50 bosons in a tilted double well with attraction: bounds from sums of squares

50 bosons share two modes, with hopping 60, energy offset 25 and on-site interaction U = −1. S_z is half the population difference, and a constant is dropped. On the 51 states of S = 25, with [S_x, S_y] = iS_z,
H = −S_z² − 120 S_x + 25 S_z.
Bound the lowest eigenvalue E.

Bounds are rounded outwards (lower ones down, upper ones up). Gaps and percentages come from the printed numbers, unless stated otherwise.

A coherent state along the unit vector n has ⟨S_x²⟩ = 612.5 n_x² + 12.5, so ⟨H⟩ = −612.5 n_z² − 3000 n_x + 625 n_z − 12.5. At n = (√0.8976, 0, −0.32), E ≤ −3117.47. At the unrounded minimum the curvatures of ⟨H⟩/S are 82.80 and 126.7, so harmonic fluctuations would lower its −3117.476 by (√126.7 − √82.80)²/4, to −3118.639 (uncertified). With m the projection on the unrounded best n, the states m = 24 and 23 lie 105 and 210 above m = 25, and |⟨25|H|23⟩| ≈ 15.7. Mixing m ≥ 23 gives E ≤ −3118.640 and m ≥ 21 gives E ≤ −3118.660.

Berezin–Lieb. H is an integral over coherent-state projectors, which resolve the identity, of a function found by S_x → 26 n_x and S_x² → 26·26.5 n_x² − 13. So E is at least that function's minimum on the sphere. The function is −689 n_z² − 3120 n_x + 650 n_z + 13. Adding 1653.6 (n² − 1) and completing squares, E ≥ 13 − 1653.6 − 1560²/1653.6 − 325²/964.6 ≥ −3221.80.

Real squares. Adding 2.49 times the Casimir S_x² + S_y² + S_z² = 650 gives H + 1618.5 = 2.49 S_x² + 2.49 S_y² + 1.49 S_z² − 120 S_x + 25 S_z. Completing each square, E ≥ −1618.5 − 60²/2.49 − 12.5²/1.49 ≥ −3169.15. Equality would need the sharp values S_x ≈ 24.1, S_y = 0 and S_z ≈ −8.39, against ΔS_y ΔS_z ≥ |⟨S_x⟩|/2 ≈ 12.05.

Complex squares are positive too, and bring in the commutators:
A = 2.4975 S_x − iS_y − 59.114, A†A = 6.23750625 S_x² + S_y² − 295.27443 S_x + 2.4975 S_z + 3494.464996,
B = 1.4975 S_z − 1.772 iS_y + 12, B†B = 3.139984 S_y² + 2.24250625 S_z² − 2.65357 S_x + 35.94 S_z + 144.
With 2.4975 times the Casimir,
H + 1623.375 = 2.4975 S_x² + 2.4975 S_y² + 1.4975 S_z² − 120 S_x + 25 S_z = A†A/2.4975 + B†B/1.4975 + r S_y² − 59.114²/2.4975 − 12²/1.4975,
where r = 2.4975 − 1²/2.4975 − 1.772²/1.4975 ≈ 0.00028 > 0. So E ≥ −1623.375 − 59.114²/2.4975 − 12²/1.4975 ≥ −3118.721.

Diagonalization gives E ≤ −3118.66034, which is about 1.18 below the best coherent state's −3117.476. Gaps are shares of that 1.18. The ground state's unrounded moments give ⟨A†A/2.4975⟩ ≈ 0.047, ⟨B†B/1.4975⟩ ≈ 0.011 and ⟨r S_y²⟩ ≈ 0.0029. The harmonic estimate is too high by 1.8%. The best sums of squares of polynomials of degree d in the spin give these bounds, beside the (uncertified) moments of their dual solutions. Each row has its own certificate, which isn't printed, so d = 1 can beat the rounded squares above.
d | operators | E ≥ | gap | ⟨S_x²⟩ | ⟨S_y²⟩ | ⟨S_z²⟩ | ⟨S_x⟩ | ⟨S_z⟩ | time
1 | 4 | −3118.71763 | 4.9% | 561.79 | 10.00 | 78.21 | 23.67 | −8.01 | 30 ms
2 | 9 | −3118.66035 | 0.00085% | 561.80 | 10.11 | 78.09 | 23.67 | −8.01 | 50 ms
exact | – | −3118.66035 | – | 561.80 | 10.11 | 78.09 | 23.67 | −8.01 | –

For other spins, with the linear terms multiplied by S/25, the energy, that scale and each method's gap are below. The row S = 25 uses the figures above, and the others unrounded ones.
S | E ≤ | scale | Berezin–Lieb | real squares | d = 1 | d = 2
6 | −181.88 | 0.265 | 9301% | 4424% | 22% | ≤0.01%
25/2 | −782.75 | 0.580 | 8880% | 4307% | 9.9% | ≤0.01%
25 | −3118.66 | 1.18 | 8741% | 4279% | 4.9% | 0.00085%
50 | −12449.89 | 2.39 | 8623% | 4242% | 2.4% | ≤0.01%
100 | −49750.06 | 4.81 | 8584% | 4231% | 1.2% | ≤0.01%